64 particles with the Gaussian core exp(−4r²) in a periodic 3D cell

64 identical classical particles lie in a periodic cell of volume 64, which is the primitive cell of a bcc lattice. They and their images interact by v(r) = exp(−4r²). Enclose e₀, the least value of the energy per particle e.

Bounds are rounded outwards (lower ones down, upper ones up). Gaps come from the printed bounds.

The edges are 4.364, 4.364, 4.364, and the wave exp(2πik·x) with indices (n₁ n₂ n₃) has k² = q/12.699, where q = n₁² + n₂² + n₃² + n₁n₂ + n₁n₃ + n₂n₃. Take Ewald's split v = s + w with s = v and w = 0, as this Gaussian is narrow, and let a hat denote the Fourier transform. Then e = b + ½ Σ s(r) + ½ Σ m ŵ(k). The first sum is over a particle's partners and images, averaged over particles, and the second over k ≠ 0, with m = |Σ exp(2πik·x)|²/4096. The constant is b = [ŵ(0) − w(0)]/2 = 0. Both sums are nonnegative, so e₀ ≥ 0.

A Bravais lattice fits if its reciprocal basis has integer indices with determinant ±64. The best found are:
basis | q | first three r (partners) | ½ Σ s | e, at most
(4 0 0) (0 4 0) (0 0 4) | 16, 16, 16 | 1.091 (8), 1.26 (6), 1.782 (12) | 0.03945 | 0.0395
(1 −3 4) (3 −1 −4) (4 0 0) | 15, 15, 16 | 1.045 (2), 1.091 (2), 1.125 (4) | 0.0403 | 0.0403
(3 −1 2) (2 −1 −4) (0 4 0) | 15, 15, 16 | 1.045 (2), 1.065 (2), 1.125 (2) | 0.04094 | 0.0410
(4 −1 0) (3 −1 −4) (1 −4 4) | 13, 15, 17 | 1.065 (2), 1.088 (2), 1.091 (2) | 0.0413 | 0.0413
None of 304 numerical descents beats the first.

Following Delsarte and Yudin, move a function g(x) = Σ g_k cos(2πk·x)/64 from the first sum to the second. Both stay nonnegative if g lies below s summed over images and g_k ≥ −ŵ(k), and the bound rises by [g₀ − g(0)]/2. Linear programs find g, and Taylor bounds on boxes prove the inequality. Gaps are relative to the 0.0395 between b and the upper bound. The relaxed (dual) optimum can give an unused wave an impossible m ≤ −0.002, and the first with k² < 5.5 is named.
q up to | waves | lower bound | gap | violated | seconds
4 | 54 | 0.0022 | 94% | m(2 1 −1) = −0.30 | 0.1
9 | 176 | 0.0253 | 36% | m(3 1 −1) = −0.27 | 0.4
15 | 368 | 0.0352 | 11% | m(5 −1 −1) = −0.016 | 1.1
31 | 1054 | 0.0365 | 7.6% | m(5 3 −4) = −0.057 | 3.1
45 | 1864 | 0.0369 | 6.6% | m(8 −1 −2) = −0.0062 | 14
61 | 2898 | 0.0369 | 6.6% | m(7 4 −4) = −0.029 | 24
So 0.0369 ≤ e₀ ≤ 0.0395.

Some waves of the best certificate, with m averaged over those related by symmetry (uncertified; 0 means zero within the solvers' tolerance):
indices | number | q | k | g_k | m, relaxed | m, trial
(1 0 0) | 12 | 1 | 0.281 | 0.197 | 0 | 0
(1 1 −1) | 6 | 2 | 0.397 | 0.149 | 0 | 0
(2 0 −1) | 24 | 3 | 0.486 | 0.112 | 0 | 0
(2 2 −2) | 6 | 8 | 0.794 | 0.0195 | 0 | 0
(3 0 0) | 12 | 9 | 0.842 | 0.0130 | 0 | 0
(3 1 −2) | 24 | 9 | 0.842 | 0.0128 | 0 | 0
(3 1 −1) | 24 | 10 | 0.887 | 0.00805 | 0 | 0
(4 −1 −1) | 24 | 11 | 0.931 | 0.00488 | 0 | 0
(4 0 −2) | 24 | 12 | 0.972 | 0.0025 | 0 | 0
(3 2 −2) | 24 | 13 | 1.012 | 0.0013 | 0 | 0
(4 0 −1) | 48 | 13 | 1.012 | 0.0012 | 0 | 0
(4 1 −2) | 48 | 15 | 1.087 | 0 | 0.062 | 0
(4 0 0) | 12 | 16 | 1.122 | 0 | 0.12 | 1
(4 1 −1) | 24 | 17 | 1.157 | 0 | 0.18 | 0
(5 −1 −2) | 24 | 17 | 1.157 | 0 | 0.096 | 0
(3 3 −3) | 6 | 18 | 1.191 | 0 | 0.20 | 0
(5 −1 −1) | 24 | 18 | 1.191 | 1.2×10⁻⁵ | 0 | 0
(4 2 −3) | 24 | 19 | 1.223 | 5.1×10⁻⁶ | 0 | 0
(5 0 −2) | 48 | 19 | 1.223 | 0 | 0.031 | 0
(4 2 −2) | 24 | 20 | 1.255 | 0.00016 | 0 | 0
(4 4 −4) | 6 | 32 | 1.587 | 4.1×10⁻⁵ | 0 | 1
Over all waves, and from unrounded values, the trial's ½ Σ (ŵ + g_k) m is 5% of the gap, with 5% from (4 4 −4), and its pairs' s − g is the rest.

The infinite fcc crystal has e = 0.0390. That lies within the enclosure, so no frustration is proved.